Choosing N-representability conditions beyond P, Q and G: one C–C π bond and two C–N σ bonds of the molecule CN1C=C1 with its C1–N bond stretched to 1.65 Å

The molecule C₃H₅N (SMILES CN1C=C1, with its heavy atoms numbered from the left), with its C1–N bond stretched from 1.46 to 1.65 Å. Bond lengths in Å: N–C3, N–C4 1.48; C3–C4 1.29. We keep 6 electrons in 6 localized RHF/6-31G* orbitals, and freeze the other 24. Filled in the mean field: 1 = σ(N–C3), 2 = σ(N–C4), 3 = π(C3–C4). Empty: 4 = π*(C3–C4), 5 = σ*(N–C3), 6 = σ*(N–C4).

H = Σ h_pq E_pq + ½ Σ (pq|rs)(E_pq E_rs − δ_qr E_ps), where E_pq = a_p†a_q + b_p†b_q, and a and b annihilate up and down electrons. Our bounds are for this finite model, defined by these rounded integrals, with h_pq = h_qp, (pq|rs) = (qp|rs) = (rs|pq) and all others zero. Repulsion integrals under 12 were replaced by their mean field. All energies are in millihartree.
h11 = −3124, h22 = −3124, h33 = −2427, h44 = −2144, h55 = −2286, h66 = −2286, h12 = −372, h13 = −2, h15 = −102, h16 = −55, h23 = −2, h25 = −55, h26 = −102, h45 = 3, h46 = −3, h56 = −84
(11|11) = 687, (11|22) = 481, (11|33) = 395, (11|44) = 401, (11|55) = 634, (11|66) = 475, (22|22) = 687, (22|33) = 395, (22|44) = 401, (22|55) = 475, (22|66) = 634, (33|33) = 470, (33|44) = 475, (33|55) = 409, (33|66) = 409, (44|44) = 506, (44|55) = 421, (44|66) = 421, (55|55) = 641, (55|66) = 473, (66|66) = 641
(12|12) = 29, (13|13) = 15, (14|14) = 13, (15|15) = 164, (16|16) = 20, (23|23) = 15, (24|24) = 13, (25|25) = 20, (26|26) = 164, (34|34) = 138, (35|35) = 14, (36|36) = 14, (45|45) = 18, (46|46) = 18, (56|56) = 20
(11|12) = 33, (11|15) = 37, (11|16) = 42, (11|26) = 90, (11|34) = 65, (11|56) = 18, (22|12) = 33, (22|15) = 90, (22|25) = 42, (22|26) = 37, (22|34) = −65, (22|56) = 18, (33|12) = 36, (33|15) = −55, (33|26) = −55, (44|12) = 33, (44|15) = −67, (44|26) = −67, (55|12) = 30, (55|15) = 14, (55|16) = 35, (55|26) = 89, (55|34) = 81, (55|56) = 15, (66|12) = 30, (66|15) = 89, (66|25) = 35, (66|26) = 14, (66|34) = −81, (66|56) = 15
(12|15) = −14, (12|16) = 17, (12|25) = 17, (12|26) = −14, (12|56) = 13, (13|14) = 12, (13|35) = −12, (13|45) = −14, (14|35) = −12, (14|45) = −14, (15|26) = 70, (15|34) = −53, (15|56) = 23, (16|25) = 13, (16|56) = 15, (23|24) = −12, (23|36) = −12, (23|46) = 14, (24|36) = 12, (24|46) = −14, (25|56) = 15, (26|34) = 53, (26|56) = 23, (35|45) = 15, (36|46) = −15

How cheaply can we bound the energy E of the lowest singlet to within 1.5? The variational 2-RDM (two-electron reduced density matrix) lower bound, or bootstrap, is a semidefinite program. Its unknowns are the one- and two-body moments (expectation values), and it minimizes ⟨H⟩ under conditions that the true state meets. The moments that it finds, the minimizer, need not be those of any state. They can be taken real, and averaged over spin rotations. We start with the sum rules ⟨N⟩ = 6, ⟨E_pq N⟩ = 6⟨E_pq⟩ and ⟨S²⟩ = 0, and with ⟨O†O⟩ ≥ 0 for every O that removes two electrons (the P condition), adds two (Q) or moves one (G). At each step we try further conditions, going on to larger ones, up to a limit, if none gains much. We shortlist them by their results, and from that list keep the cheapest that meets the target, or else the cheapest that gains at least nine tenths as much as the best.

For orbital 1, say, α1 = a1†a1, β1 = b1†b1, α1′ = 1 − α1, n1 = E11, m1 = 2 − n1, S1 is its spin, and s1 and d1 project on single and double occupation. A configuration lists the number of electrons in each orbital. The upper bound comes from a truncated configuration-interaction (CI) trial state, here multireference CISD (up to two electrons moved from 222000 or 220200), at −10615.82. Its main configurations, with their weights rounded down, are 222000 93.8%, 220200 3.2%, 022020 0.77%, 202002 0.77%, 121110 0.38%, 211101 0.38%. We build several such states with the help of full CI, which is affordable here, and pick one with a small error. Full CI also guides the search, by showing how much is left to gain. Numbers are computed in floating point unless they are called proved. Proved bounds are rounded outwards. Unproved energies and gains can be off by 1 in their last digit, as we round them so that they add up. Working uses the printed numbers, an expectation value given without working uses the unrounded moments, and a 0 may be a small number rounded.

Step 1. P, Q and G give −10622.86, which leaves a gap of 7.04. We show a few of the moments, rounded, in units of 10⁻⁴. We mostly pick ones that differ a lot from the trial state's, or that a test below depends on.
moment | meaning | trial state | minimizer
m1n5 | holes in σ(N–C3) times electrons in σ*(N–C3) | 405 | 493
m1n6 | holes in σ(N–C3) times electrons in σ*(N–C4) | 47 | 193
m2n6 | holes in σ(N–C4) times electrons in σ*(N–C4) | 405 | 493
m3n5 | holes in π(C3–C4) times electrons in σ*(N–C3) | 59 | 240
n5n6 | electrons in σ*(N–C3) times electrons in σ*(N–C4) | 35 | 222
E51E62 | electrons from σ(N–C3) to σ*(N–C3) and from σ(N–C4) to σ*(N–C4) | −1101 | −1335
E61E25 | electrons from σ(N–C3) to σ*(N–C4) and from σ*(N–C3) to σ(N–C4) | −4 | −60
Against the trial state, the minimizer changes the terms of H that move no electrons by +9.7. Among the others, it saves most on moving two electrons from σ(N–C3) and σ(N–C4) to σ*(N–C3) and σ*(N–C4) (−3.8), then two electrons from σ(N–C3) and π(C3–C4) to π*(C3–C4) and σ*(N–C3) (−2.9), then two electrons from σ(N–C4) and π(C3–C4) to π*(C3–C4) and σ*(N–C4) (−2.9).
With K = n4 + n5 + n6 electrons excited, ⟨K(K − 1)⟩/⟨K⟩ would be 1 for double excitations alone. It is 1.05 in the trial state and 1.72 in the minimizer, whose excitations come in larger bunches.

Erdahl's T1 condition is ⟨O†O + OO†⟩ ≥ 0 for any sum O of products of three annihilators. The three-body terms cancel. T2 is like T1, but for products of a creator followed by two annihilators. The negative eigenvalues of the whole T1 matrix, over spin orbitals, add up to −1690 in those units, with most weight on products of the orbitals 345 (8%), 346 (8%), 136 (7%) and 235 (7%). Those of T2 add up to −7726, led by 3†34 (4%), 4†34 (3%), 5†26 (3%) and 6†15 (3%).

To find the numbered tests, we scan thousands of simple inequalities at the minimizer, and pick a few that it breaks, favouring short ones with a large estimated gain.

(1) This tests the amplitude for moving two electrons from σ(N–C3) and σ*(N–C3) to σ(N–C4) and σ*(N–C4) with the T1 operators u = a1b1a5 and v = a1a2b6, writing (u,v) for ⟨u†v + vu†⟩.
(u,u) = ⟨α1β1α5 + α1′β1′α5′⟩ = ⟨α5 + α1′β1′ − α1′α5 − β1′α5⟩ = 145 + 101 − 141 − 105 = 0
(v,v) = ⟨α1α2β6 + α1′α2′β6′⟩ = ⟨β6 + α1′α2′ − α1′β6 − α2′β6⟩ = 145 + 31 − 51 − 105 = 20
(u,v) = ⟨−a2†b6†b1a5⟩ = 33
For O = 3u − 2v, (O,O) = 9(0) + 4(20) − 12(33) = −316, which is impossible. The trial state gives 99. Mixing in 316/415 ≈ 76% of the trial state would repair it, so alone it can close at most that much of the gap.

(2) X = α1′ + α2′ − α6 takes integer values, so X(X − 1) ≥ 0.
⟨½X(X − 1)⟩ = ⟨α6 + α1′α2′ − α1′α6 − α2′α6⟩ = 145 + 31 − 45 − 141 = −10, which is impossible. The trial state gives 3.4.

Braces limit O to some orbitals. Three sets in braces give the orbitals for each of O's three factors. Doublet or quartet limits O to that spin. We can ask that a few orbitals have a positive reduced density matrix, with only the electron numbers and spins that the other orbitals can complete. Its higher moments are new unknowns, shared with any other condition on those orbitals.
A condition's cost is its number of Lagrange multipliers: one for an equation or inequality, and r(r + 1)/2 for each spin block with r rows, which makes 2034 for P, Q and G. Its least eigenvalue is that of its matrix at the current minimizer, in the moments' units, with a row for each distinct product of operators. Its gain is the rise in the bound when we add it and solve again. A density matrix has a row for each allowed state. Higher moments are chosen to make the least eigenvalue as large as possible, even where kept conditions share them.
To search for good orbitals for a type of condition, we estimate the gains of many choices, solve with up to three of the most promising, and list the best. Other candidates may just take the orbitals of a numbered test. In all we solve with 16 conditions, and list 8.
condition | cost | least eigenvalue | gain
(1) alone | 1 | – | 0.23
(1) with any coefficients | 3 | −24 | 0.24
(2) for every choice of orbitals | 20 | – | 0.14
T1 on {1,2,6} | 37 | −15 | 0.19
T2 on {1,5}†{3,4}{3,4} | 39 | −30 | 0.53
T2 on {2,6} | 39 | −2.0 | 0.00
density matrix of {1,2,6} | 105 | −0.94 | 0.42
doublet T1 on {1,3}{4,5}{1,3,4,5} | 136 | −33 | 1.06
We keep doublet T1 on {1,3}{4,5}{1,3,4,5}, and the gap falls to 5.98.

Step 2.
moment | meaning | trial state | minimizer
d6 | σ*(N–C4) doubly occupied | 85 | 116
m2m3 | holes in σ(N–C4) times holes in π(C3–C4) | 57 | 250
m3n6 | holes in π(C3–C4) times electrons in σ*(N–C4) | 59 | 246
S4·S6 | spin correlation of π*(C3–C4) and σ*(N–C4) | −19 | −27
E61E52 | electrons from σ(N–C3) to σ*(N–C4) and from σ(N–C4) to σ*(N–C3) | 232 | −2
⟨K(K − 1)⟩/⟨K⟩ is 1.57, against 1.05 in the trial state.

The negative eigenvalues of T1 add up to −1364, led by 346 (10%), 136 (8%), 245 (7%) and 125 (7%). Those of T2 add up to −5680, led by 6†26 (4%), 3†34 (3%), 6†15 (3%) and 2†34 (3%).

(3) W = 2 S2·S6 + S4·S6 vanishes unless σ*(N–C4) has an unpaired electron. If only orbital 2 has one too, W ≥ −3/2, and if only 4 has, W ≥ −¾. If both have, W is ¾ in the quartet and −¾ ± ½√3 in the doublets. So, rounding down, W ≥ −(13/8) s6.
⟨(13/8) s6 + 2 S2·S6 + S4·S6⟩ = (13/8)(59) + 2(−48) + (−27) ≈ −27.1, which is impossible. The trial state gives 18.8. So alone it can close at most 27.1/45.9 ≈ 59% of the gap.

(4) This tests the amplitude for moving two electrons from σ(N–C4) and π*(C3–C4) to π(C3–C4) and σ*(N–C4) with the T1 operators u = a3a4b6 and v = a2a4b4.
(u,u) = ⟨α3α4β6 + α3′α4′β6′⟩ = ⟨α3′ − α3′α4 − α3′β6 + α4β6⟩ = 397 − 390 − 70 + 54 = −9, which is already impossible
(v,v) = ⟨α2α4β4 + α2′α4′β4′⟩ = ⟨α2′ − α2′α4 − α2′β4 + α4β4⟩ = 149 − 41 − 54 + 359 = 413
(u,v) = ⟨a3†b6†b4a2⟩ = −88
For O = 5u + v, (O,O) = 25(−9) + 413 + 10(−88) = −692, which is impossible. The trial state gives 227. So alone it can close at most 692/919 ≈ 75% of the gap.

(5) X = β2′ + α4 + β4 − α3′ − β3′ takes integer values, so X(X − 1) ≥ 0.
⟨½X(X − 1)⟩ = ⟨α3′ + β3′ − β2′α3′ − β2′β3′ + β2′α4 + β2′β4 + α3′β3′ − α3′α4 − β3′α4 − α3′β4 − β3′β4 + α4β4⟩ = 397 + 397 − 73 − 52 + 54 + 41 + 354 − 390 − 361 − 361 − 390 + 359 = −25, which is impossible. The trial state gives 4.8.

We solve with 28 conditions, and list 12. From a long list like this one we also drop some at random, but never the best of all.
condition | cost | least eigenvalue | gain
(4) alone | 1 | – | 0.20
(3) alone | 1 | – | 0.05
T1 on {1,2,5} | 37 | −14 | 0.22
T2 on {1,5}†{3,4}{3,4} | 39 | −13 | 0.06
T2 on {4,6}†{6}{2,3} | 46 | −21 | 0.32
(5) for every choice of orbitals | 60 | – | 0.10
density matrix of {2,3,4} | 105 | −2.4 | 0.21
(3) for every choice of orbitals | 120 | – | 0.05
doublet T1 on {1,5}{2,5}{1,2,6} | 120 | −27 | 0.90
T2 on {1,5}†{2,6}{3,4} | 172 | −53 | 1.00
T1 on {1,2,5,6} | 220 | −33 | 1.37
doublet T1 on {4,6}{2,3,5}{2,4,5,6} | 406 | −41 | 0.97
The last addition has cut the gain of T2 on {1,5}†{3,4}{3,4} from 0.53 to 0.06. We keep T1 on {1,2,5,6}, and the gap falls to 4.61.

Step 3.
moment | meaning | trial state | minimizer
d6 | σ*(N–C4) doubly occupied | 85 | 108
m2m3 | holes in σ(N–C4) times holes in π(C3–C4) | 57 | 202
m2n4 | holes in σ(N–C4) times electrons in π*(C3–C4) | 59 | 210
E32E64 | electrons from σ(N–C4) to π(C3–C4) and from π*(C3–C4) to σ*(N–C4) | −246 | −394
E42E63 | electrons from σ(N–C4) to π*(C3–C4) and from π(C3–C4) to σ*(N–C4) | 48 | −395
⟨K(K − 1)⟩/⟨K⟩ is 1.44, against 1.05 in the trial state.

The negative eigenvalues of T1 add up to −751, led by 236 (9%), 246 (9%), 346 (8%) and 245 (6%). Those of T2 add up to −3684, led by 4†34 (5%), 3†34 (5%), 6†26 (3%) and 3†26 (3%).

(6) This tests the amplitude for moving two electrons from σ(N–C4) and π*(C3–C4) to π(C3–C4) and σ*(N–C4) with the T2 operators u = b6†a2a6, v = b4†a3a6, w = b5†a1a6 and x = b6†a3a4.
(u,u) = ⟨α2α6β6′ + α2′α6′β6⟩ = ⟨α6 − α2′α6 + α2′β6 − α6β6⟩ = 144 − 137 + 107 − 108 = 6
(v,v) = ⟨α3β4′α6 + α3′β4α6′⟩ = ⟨α6 + α3′β4 − α3′α6 − β4α6⟩ = 144 + 363 − 44 − 55 = 408
(w,w) = ⟨α1β5′α6 + α1′β5α6′⟩ = ⟨α6 + α1′β5 − α1′α6 − β5α6⟩ = 144 + 97 − 25 − 32 = 184
(x,x) = ⟨α3α4β6′ + α3′α4′β6⟩ = ⟨α4 − α3′α4 + α3′β6 − α4β6⟩ = 400 − 389 + 57 − 55 = 13
(u,v) = ⟨−a3†b6†b4a2⟩ = 88
(u,w) = ⟨−a1†b6†b5a2⟩ = 24
(u,x) = ⟨a2†a6†a4a3⟩ = −5
(v,w) = ⟨−a3†b5†b4a1⟩ = −67
(v,x) = ⟨−a6†b6†b4a4⟩ = −46
(w,x) = 0
For O = 4u − v − w − x, (O,O) = 16(6) + 408 + 184 + 13 − 8(88) − 8(24) − 8(−5) + 2(−67) + 2(−46) + 2(0) = −381, which is impossible. The trial state gives 182. So alone it can close at most 381/563 ≈ 68% of the gap.

We solve with 20 conditions, and list 10.
condition | cost | least eigenvalue | gain
(6) alone | 1 | – | 0.71
(6) with any coefficients | 10 | −21 | 0.80
T1 on {3,4,6} | 37 | −1.9 | 0.00
T2 on {1,2} | 39 | 19 | 0.00
T2 on {4,6}†{6}{2,3,5} | 99 | −13 | 0.30
T2 on {1,5}†{2,6}{3,4} | 172 | −23 | 0.30
doublet T1 on {2,4,6}{2,4,6}{1,3,4,6} | 351 | −28 | 0.85
T2 on {2,4,6}†{3,4}{2,3,4,6} | 786 | −40 | 0.73
T1 on {1,2,3,4,6} | 875 | −29 | 1.19
T1 on {2,6}{1,2,3,6}{1,4,5,6} | 885 | −28 | 1.05
We keep T1 on {1,2,3,4,6}, and the gap falls to 3.42.

Step 4.
moment | meaning | trial state | minimizer
d5 | σ*(N–C3) doubly occupied | 85 | 96
m1n4 | holes in σ(N–C3) times electrons in π*(C3–C4) | 59 | 140
m3n5 | holes in π(C3–C4) times electrons in σ*(N–C3) | 59 | 139
E31E54 | electrons from σ(N–C3) to π(C3–C4) and from π*(C3–C4) to σ*(N–C3) | 246 | 342
E41E53 | electrons from σ(N–C3) to π*(C3–C4) and from π(C3–C4) to σ*(N–C3) | −48 | 197
Against the trial state, the minimizer changes the terms of H that move no electrons by +7.4. Among the others, it saves most on moving two electrons from σ(N–C3) and π(C3–C4) to π*(C3–C4) and σ*(N–C3) (−1.9), then two electrons from σ(N–C4) and π(C3–C4) to π*(C3–C4) and σ*(N–C4) (−1.6), then two electrons from σ(N–C3) and σ(N–C4) to σ*(N–C3) and σ*(N–C4) (−1.6).
⟨K(K − 1)⟩/⟨K⟩ is 1.33, against 1.05 in the trial state.

The negative eigenvalues of T1 add up to −409, led by 145 (9%), 236 (9%), 135 (9%) and 246 (6%). Those of T2 add up to −1941, led by 4†34 (6%), 3†34 (5%), 5†15 (3%) and 3†15 (3%).

(7) This tests the amplitude for moving two electrons from σ(N–C3) and π*(C3–C4) to π(C3–C4) and σ*(N–C3) with the T2 operators u = b5†a1a5, v = b4†a3a5, w = b6†a2a5 and x = b1†a1a6.
(u,u) = ⟨α1α5β5′ + α1′α5′β5⟩ = ⟨α5 − α1′α5 + α1′β5 − α5β5⟩ = 139 − 129 + 98 − 96 = 12
(v,v) = ⟨α3β4′α5 + α3′β4α5′⟩ = ⟨α5 + α3′β4 − α3′α5 − β4α5⟩ = 139 + 355 − 31 − 41 = 422
(w,w) = ⟨α2α5β6′ + α2′α5′β6⟩ = ⟨α5 − α2′α5 + α2′β6 − α5β6⟩ = 139 − 24 + 99 − 31 = 183
(x,x) = ⟨α1β1′α6 + α1′β1α6′⟩ = ⟨α1′ − α1′β1′ − α1′α6 + β1′α6⟩ = 141 − 95 − 24 + 33 = 55
(u,v) = ⟨−a3†b5†b4a1⟩ = −70
(u,w) = ⟨−a1†b6†b5a2⟩ = 27
(u,x) = ⟨−a6†b5†b1a5⟩ = 4
(v,w) = ⟨−a3†b6†b4a2⟩ = 62
(v,x) = 0
(w,x) = 0
For O = 11u + 2v − 2w − x, (O,O) = 121(12) + 4(422) + 4(183) + 55 + 44(−70) − 44(27) − 22(4) − 8(62) − 4(0) + 4(0) = −925, which is impossible. The trial state gives 586. So alone it can close at most 925/1511 ≈ 61% of the gap.

We solve with 19 conditions, and list 10.
condition | cost | least eigenvalue | gain
(7) alone | 1 | – | 0.28
(7) with any coefficients | 10 | −7.3 | 0.29
T2 on {1,2,3} | 423 | 12 | 0.00
T2 on {1,5}†{2,3,4}{3,4,6} | 484 | −20 | 0.25
T1 on {1,2,3,4,5} | 875 | −9.9 | 0.35
T1 on {2,6}{1,2,3,6}{1,4,5,6} | 885 | −8.7 | 0.21
doublet T1 on {1,5}{1,3,5,6}{2,3,4,5,6} | 903 | −12 | 0.40
quartet T2 on {1,2,3,5,6}†{1,4,5,6}{2,4,5,6} | 1275 | −10 | 0.76
T2 on {2,4,5,6}†{5,6}{1,2,3,5} | 2236 | −9.0 | 0.54
all of T1 | 2695 | −20 | 1.12
We keep all of T1, and the gap falls to 2.30.

Step 5.
moment | meaning | trial state | minimizer
m1n6 | holes in σ(N–C3) times electrons in σ*(N–C4) | 47 | 112
m2n5 | holes in σ(N–C4) times electrons in σ*(N–C3) | 47 | 112
n5n6 | electrons in σ*(N–C3) times electrons in σ*(N–C4) | 35 | 103
E51² | a pair from σ(N–C3) to σ*(N–C3) | −1778 | −1872
E62² | a pair from σ(N–C4) to σ*(N–C4) | −1778 | −1872
⟨K(K − 1)⟩/⟨K⟩ is 1.26, against 1.05 in the trial state.

The whole T1 matrix has hardly any negative part. The negative eigenvalues of T2 add up to −451, led by 4†34 (8%), 3†34 (6%), 5†15 (5%) and 6†26 (5%).

T2′ extends T2 by letting each of its two squares add its own single annihilators, on any of the same orbitals, to O. Three-positivity is ⟨O†O⟩ ≥ 0 for every O with terms of degree one and three, with the three-body moments as new unknowns.
We solve with 11 conditions, and list 8.
condition | cost | least eigenvalue | gain
T1 on {1,2,3,4,5} | 875 | 0.33 | 0.00
density matrices of {1,2,4,5} and {1,2,5,6} | 1720 | −0.31 | 0.51
T2 on {1,4,5,6}†{2,3,4}{3,4,6} | 1896 | −8.2 | 0.08
quartet T2 | 4095 | −5.8 | 0.35
three-positivity on {1,2,5,6} | 5732 | −8.7 | 0.39
T2 on {1,2,4,5,6}†{1,3,4,6}{1,2,3,4,5} | 14575 | −15 | 0.46
all of T2 | 27531 | −21 | 1.43
all of T2′ | 30201 | −30 | 1.43
We keep all of T2, and the gap falls to 0.87.

These five additions cost 31457, and meet the target. Leaving out each addition in turn would lose 0.00, 0.00, 0.00, 0.00 and 1.43. So all of T1, the costliest that the target can spare, could now be dropped, which would save 2695 and leave a gap of 0.87. For comparison, P, Q and G would leave 2.30 with all of T1 at a cost of 2695, or 0.87 with all of T2′ at a cost of 30201.

For the conditions that we kept, the Lagrange multipliers write H as a constant plus terms with nonnegative expectation values (a sum-of-squares certificate, too long to print). Rounding them and the trial state, checking in exact arithmetic and rounding the result outwards proves −10616.69 ≤ E ≤ −10615.81.
Evaluating the certificate in the trial state shows where the remaining gap is, rounded so as to add up: 0.01 in P, 0.01 in Q, 0.32 in G and 0.53 in all of T2. The other conditions have under 0.01 each. Full CI gives −10616.41, so 0.59 of the gap is the trial state's own error.